Beyond T2 with three-electron density matrices: singlet BeS, (8e, 8o)

The bond length is set to 1.75 Å. H is the Coulomb Hamiltonian of 8 electrons in the 8 natural orbitals of a ¹A₁ CASSCF/cc-pVDZ solution, with 6 inner orbitals (4 a₁, 1 b₁, 1 b₂) kept full. This finite model is defined by its integrals in double precision, and its lower bounds say nothing about the continuum.

Orbitals (C2v labels; main atomic weights; outer means beyond the valence shells):
1 (a₁): mainly s (σ); S 3s 82%, Be 2s 12%
2 (b₁), 3 (b₂): π; S 3p 86%, Be 2p 13%
4 (a₁): σ; S 3p 72%, Be 2s 15%
5 (b₁), 6 (b₂): π*; Be 2p 70%, S 3p 12%, non-valence 18%
7 (a₁): σ*; Be 2s 45%, S 3p 21%, non-valence 28%
8 (a₁): outer S dδ

The determinant Φ with occupations |22220000⟩ lies at −412.1243 hartree. E is H's lowest singlet eigenvalue, in millihartree (mEh) from there, and −E will be called the correlation energy. How much of the gap that the two-electron conditions leave do the four three-electron conditions close, and which of them matter?

Energy bounds are rounded outwards (lower ones down, upper ones up). The gaps and percentages that follow come from the printed numbers, except the last sentence's shares, which are rounded to add up to 100%.

⟨H⟩ is linear in the one- and two-electron density matrices (the moments), so its minimum under conditions that every state obeys is a lower bound, here certified in interval arithmetic. The minimizing moments are called the optimum. With annihilators a, occupations n = a†a and their total N, ⟨B†B⟩ ≥ 0 for any linear combination B of monomials aa (D), a†a† (Q) or a†a (G). For aaa (T1) or a†aa (T2), the three-electron terms cancel in ⟨B†B + BB†⟩ ≥ 0. The moments are spin-invariant, and obey the sum rules ⟨X(N − 8)⟩ = ⟨XS_z⟩ = 0 for X = 1 or a†a.

Full CI (492 ¹A₁ functions) gives a state Ψ with the leading weights |22220000⟩ 0.935, |21121100⟩ 0.0097, |21211010⟩ 0.0085, |22110110⟩ 0.0085, |20222000⟩ 0.0074, |22020200⟩ 0.0074. Ψ proves E ≤ −84.3153 and is numerically exact, so a lower bound's gap to that is its own slack. With two-electron moments alone:
conditions | E ≥ | gap | gap over −E | seconds
DQG | −105.4 | 21.0847 | 25% | 0.3
DQG+T1 | −91.27 | 6.9547 | 8.2% | 0.5
DQG+T1+T2 | −84.901 | 0.5857 | 0.69% | 3.0

T1 and T2 each ask only that a sum of two squares be positive. With three-electron moments as further unknowns, each square can be held positive alone: ⟨B†B⟩ ≥ 0 for B of type aaa (D3) and a†a†a† (Q3), which add up to T1, and a†aa (E3) and a†a†a (F3), which add up to T2. The sum rules, now also with X = a†a†aa, tie the 56 electron triples to the 28 pairs. The unknowns grow from 352 to 4,488, and the new conditions are matrices of these sizes, by spatial symmetry.
operators | a₁ | a₂ | b₁ | b₂
D3, Q3, spin 1/2 | 52 | 32 | 42 | 42
D3, Q3, spin 3/2 | 12 | 16 | 14 | 14
E3, F3, spin 1/2 | 160 | 96 | 128 | 128
E3, F3, spin 3/2 | 64 | 48 | 56 | 56

Each line below adds some of them to DQG+T1+T2. An eigenvalue is the least value of a condition's mean square over B with coefficients of norm 1, and the last column has those below −10⁻⁵ of the conditions left out, at the optimum found. That optimum is uncertified. Its three-electron moments do not enter ⟨H⟩ and need not be unique, so one violated inequality can sometimes be mended at no cost, even where the whole condition cannot.
added | E ≥ | gap over −E | share of the DQG+T1+T2 gap closed | seconds | eigenvalues
D3 and Q3 | −84.901 | 0.69% | 0% | 72 | E3 −0.0046, F3 −0.0051
E3 | −84.526 | 0.25% | 64% | 62 | Q3 −0.00040, F3 −0.00082
F3 | −84.5035 | 0.22% | 68% | 78 | D3 −0.00090, E3 −0.0015
E3 and F3 | −84.3939 | 0.093% | 87% | 92 | –
all four | −84.3934 | 0.093% | 87% | 101 | –

With D3 and Q3, the optimum violates F3, for example on orbitals 1 [mainly s (σ)] and 4 [σ]. For B = a†₁↑a†₄↑a₄↓, B†B = (1−n₁↑)(1−n₄↑)n₄↓ = n₄↓ − n₁↑n₄↓ − n₄↑n₄↓ + n₁↑n₄↑n₄↓ has the mean 0.00002 in Ψ, but −0.00003 in that optimum. T2 lets this pass, because the optimum's ⟨BB†⟩ is about 0.012, which makes up for it. Imposing this inequality alone gains next to nothing.

With E3, the optimum violates F3, for example on orbitals 1 [mainly s (σ)] and 2, 3 [π]. Take B₁ = a†₁↑a†₂↑a₂↓ and B₂ = a†₁↑a†₃↑a₃↓.
rounded mean of | Ψ | optimum
B₁†B₁ = (1−n₁↑)(1−n₂↑)n₂↓ = n₂↓ − n₁↑n₂↓ − n₂↑n₂↓ + n₁↑n₂↑n₂↓ | 0.00007 | −0.00006
B₂†B₂ = (1−n₁↑)(1−n₃↑)n₃↓ | 0.00007 | −0.00006
B₁†B₂ = (1−n₁↑)a†₂↓a†₃↑a₃↓a₂↑ | 0.00000 | 0.00022
The last column's −0.00006 for B₁ is already impossible, and the cross term makes it worse. For B = B₁ − B₂, ⟨B†B⟩ = −0.00006 − 0.00006 − 2×0.00022 = −0.00056, against 0.00014 in Ψ. T2 lets this pass, because the optimum's ⟨BB†⟩ is about 0.026, which makes up for it. Imposing this 2×2 block alone gives E ≥ −84.524, closing 0.9% of the gap of that rung.

With F3, the optimum violates E3, for example on orbitals 7 [σ*] and 8 [outer S dδ]. For B = a†₈↓a₈↑a₇↑, B†B = n₇↑n₈↑(1−n₈↓) = n₇↑n₈↑ − n₇↑n₈↑n₈↓ has the rounded mean 0.0000 in Ψ, but −0.0005 in that optimum. T2 lets this pass, because the optimum's ⟨BB†⟩ is about 0.0036, which makes up for it. Imposing this inequality alone gives E ≥ −84.5020, closing 0.8% of the gap of that rung.

The optima can be compared with Ψ. In this selection, n with no arrow counts both spins, and S is an orbital's spin.
rounded mean of | Ψ | all four | DQG+T1+T2 | DQG
n₁ | 1.995 | 1.995 | 1.995 | 1.987
n₂, n₃ | 1.957 | 1.957 | 1.956 | 1.946
n₄ | 1.956 | 1.956 | 1.955 | 1.948
n₅, n₆ | 0.045 | 0.046 | 0.046 | 0.056
n₇ | 0.033 | 0.033 | 0.033 | 0.039
n₈ | 0.012 | 0.012 | 0.012 | 0.023
a†₅↑a†₅↓a₂↓a₂↑ | −0.088 | −0.088 | −0.088 | −0.095
a†₇↑a†₇↓a₄↓a₄↑ | −0.068 | −0.068 | −0.069 | −0.079
a†₅↑a†₅↓a₄↓a₄↑ | −0.051 | −0.051 | −0.051 | −0.072
S₄·S₇ | −0.013 | −0.013 | −0.012 | −0.008
S₂·S₅ | −0.012 | −0.012 | −0.012 | −0.011

So −84.3934 ≤ E ≤ −84.3153. The three-electron conditions divide the gap by about 0.5857/0.0781 = 7.5, for 34 times the run time. What is left is the sum of the certificate's squares in Ψ. In the one found, before rounding, F3 holds 51%, E3 holds 47% and the others 2%.